Counting the bound states of the well 1/(e^r + 1)

In the continuum in three dimensions, H = −∇² + V(r) (ħ = 1, mass ½), with V(r) = −200/(e^r + 1). For E = 0, −10 and −30, limit the number N(ℓ) of levels below E with angular momentum ℓ, and the total Σ(2ℓ + 1)N(ℓ).

Limits and their constants are rounded outwards to the digits shown (lower ones down, upper ones up), before being turned into whole counts. The tables' limits and the percentages come from the printed numbers.

In t = ln r, N(ℓ) counts the levels of −d²/dt² − q below −λ², where λ = ℓ + ½ and q = r²(E − V). At E = 0, q = 200r²/(1 + e^r), which peaks at r ≈ 2.2. As q ≤ 96.57 ≤ 10.5², only ℓ ≤ 9 can count (Hardy). Each nodal interval needs its own share of ∫q₊^p dt, where q₊ = max(q, 0) (Bargmann for p = 1, otherwise Glaser–Martin–Grosse–Thirring):
∫q₊ dt ≈ 164.49, times 1/2, gives N ≤ 82.25/λ
∫q₊² dt ≈ 10918, times 3/16, gives N ≤ 2048/λ³
∫q₊⁴ dt ≈ 7.0922×10⁷, times 945/8192, gives N ≤ 8182000/λ⁷
∫√q₊ dt ≈ 24.929, times 2/π, gives N ≤ 15.88, as V is monotonic (Calogero–Cohn)
Solvable wells in t, with y ∝ r^b, give both limits. Morse's c + A(2y − y²) has ⌈(√A − √(λ² − c))/|b| − ½⌉ levels. Pöschl and Teller's c + Ay/(1 + y)² has ⌈(√(A + b²/4) − 2√(λ² − c))/b − ½⌉ levels. A negative count means none. Interval arithmetic proves:
(a) Aimed at ℓ = 6, y = (r/2.1)^(5/4) allows q ≥ −157.19 + 1000y/(1 + y)², so N ≥ ⌈24.803 − 8√(λ² + 157.19)/5⌉.
(b) Aimed at ℓ = 0, y = r/2.8 allows q ≥ −8.87 + 81(2y − y²), so N ≥ ⌈8.500 − √(λ² + 8.87)⌉.
(c) Aimed at ℓ = 6, y = (r/2.1)^(5/2) allows q ≤ 13.62 + 348y/(1 + y)², so N ≤ ⌈6.979 − 4√(λ² − 13.62)/5⌉ for λ² > 13.62.
(d) Aimed at ℓ = 0, y = (r/2.1)² allows q ≤ 0.12 + 392y/(1 + y)², so N ≤ ⌈9.413 − √(λ² − 0.12)⌉.
The table has the three integral limits that depend on λ, which are to be rounded down, and the lettered ones, which are to be rounded up. Then come the range that all the limits prove, Calogero and Cohn's included, and the true N from a validated node count.
ℓ | p=1 | p=2 | p=4 | (a) | (b) | (c) | (d) | proved | N
0 | 164.5 | 16400 | 1050000000 | 4.72 | 5.48 | none | 9.06 | 6–10 | 8
1 | 54.9 | 607 | 479000 | 4.59 | 5.16 | none | 7.96 | 6–8 | 7
2 | 32.9 | 132 | 13500 | 4.34 | 4.61 | none | 6.94 | 5–7 | 6
3 | 23.5 | 47.8 | 1280 | 3.97 | 3.90 | none | 5.94 | 4–6 | 5
4 | 18.3 | 22.5 | 219 | 3.48 | 3.10 | 4.92 | 4.93 | 4–5 | 5
5 | 14.96 | 12.4 | 53.8 | 2.89 | 2.24 | 3.72 | 3.93 | 3–4 | 4
6 | 12.7 | 7.46 | 16.7 | 2.20 | 1.35 | 2.70 | 2.93 | 3 | 3
7 | 10.97 | 4.86 | 6.13 | 1.42 | 0.43 | 1.76 | 1.93 | 2 | 2
8 | 9.68 | 3.34 | 2.56 | 0.56 | −0.51 | 0.86 | 0.93 | 1 | 1
9 | 8.66 | 2.39 | 1.18 | −0.37 | −1.46 | −0.02 | −0.08 | 0 | 0
The total, 269, is bracketed by 6 + 18 + 25 + 28 + 36 + 33 + 39 + 30 + 17 = 232 and 10 + 24 + 35 + 42 + 45 + 44 + 39 + 30 + 17 = 286. For ℓ ≤ 9, Bargmann alone allows 1574, and all the integrals 711. Numerically, as λ rises from ½, N drops at λ ≈ 0.771, 2.147, 3.437, 4.671, 5.864, 7.028, 8.166 and 9.286. These have Σλ ≈ 41.370 and Σλ³ ≈ 2046.9, which are 50% and 99.9% of their Lieb–Thirring limits, 82.25 and 2048.

At E = −10, q = 200r²/(1 + e^r) − 10r², which peaks at r ≈ 1.6 and vanishes at 2.94. As q ≤ 60.5 ≤ 8.5², only ℓ ≤ 7 can count. The integrals are about 80.548, 3378.15, 8681700 and 15.385, so N ≤ 40.28/λ, 633.5/λ³, 1002000/λ⁷ and 9.80.
(a) Aimed at ℓ = 5, y = r/1.6 allows q ≥ −42.19 + 100(2y − y²), so N ≥ ⌈9.500 − √(λ² + 42.19)⌉.
(b) Aimed at ℓ = 0, y = (r/1.8)^(3/2) allows q ≥ −0.74 + 54(2y − y²), so N ≥ ⌈4.398 − 2√(λ² + 0.74)/3⌉.
(c) Aimed at ℓ = 5, y = (r/1.5)⁴ allows q ≤ 20.01 + 196y/(1 + y)², so N ≤ ⌈3.036 − √(λ² − 20.01)/2⌉ for λ² > 20.01.
(d) Aimed at ℓ = 0, y = (r/1.2)^(5/2) allows q ≤ 0.19 + 332y/(1 + y)², so N ≤ ⌈6.806 − 4√(λ² − 0.19)/5⌉.
ℓ | p=1 | p=2 | p=4 | (a) | (b) | (c) | (d) | proved | N
0 | 80.6 | 5070 | 129000000 | 2.98 | 3.73 | none | 6.62 | 4–7 | 5
1 | 26.9 | 188 | 58700 | 2.83 | 3.24 | none | 5.66 | 4–6 | 4
2 | 16.2 | 40.6 | 1650 | 2.54 | 2.63 | none | 4.84 | 3–5 | 4
3 | 11.6 | 14.8 | 156 | 2.12 | 1.99 | none | 4.03 | 3–5 | 3
4 | 8.96 | 6.96 | 26.9 | 1.59 | 1.34 | 2.80 | 3.23 | 2–3 | 2
5 | 7.33 | 3.81 | 6.59 | 0.98 | 0.68 | 1.44 | 2.42 | 1–2 | 2
6 | 6.20 | 2.31 | 2.05 | 0.31 | 0.02 | 0.68 | 1.62 | 1 | 1
7 | 5.38 | 1.51 | 0.76 | −0.43 | −0.64 | 0.03 | 0.82 | 0 | 0
The total, 111, is bracketed by 4 + 12 + 15 + 21 + 18 + 11 + 13 = 94 and 7 + 18 + 25 + 35 + 27 + 22 + 13 = 147.

At E = −30, q = 200r²/(1 + e^r) − 30r², which peaks at r ≈ 1.1 and vanishes at 1.73. As q ≤ 24.15 ≤ 5.5², only ℓ ≤ 4 can count. The integrals are about 29.131, 480.45, 194890 and 8.9879, so N ≤ 14.57/λ, 90.09/λ³, 22490/λ⁷ and 5.73.
(a) Aimed at ℓ = 0, y = (r/1.1)^(3/2) allows q ≥ −1.14 + 23(2y − y²), so N ≥ ⌈2.697 − 2√(λ² + 1.14)/3⌉.
(b) Aimed at ℓ = 3, y = r⁴ allows q ≤ 7.24 + 76y/(1 + y)², so N ≤ ⌈1.737 − √(λ² − 7.24)/2⌉ for λ² > 7.24.
(c) Aimed at ℓ = 0, y = (r/0.87)^(5/2) allows q ≤ 0.16 + 112y/(1 + y)², so N ≤ ⌈3.763 − 4√(λ² − 0.16)/5⌉.
ℓ | p=1 | p=2 | p=4 | (a) | (b) | (c) | proved | N
0 | 29.2 | 721 | 2880000 | 1.91 | none | 3.53 | 2–4 | 3
1 | 9.72 | 26.7 | 1320 | 1.46 | none | 2.61 | 2–3 | 2
2 | 5.83 | 5.77 | 36.9 | 0.88 | none | 1.79 | 1–2 | 1
3 | 4.17 | 2.11 | 3.50 | 0.25 | 0.62 | 0.99 | 1 | 1
4 | 3.24 | 0.99 | 0.61 | −0.39 | −0.06 | 0.18 | 0 | 0
The total, 21, is bracketed by 2 + 6 + 5 + 7 = 20 and 4 + 9 + 10 + 7 = 30.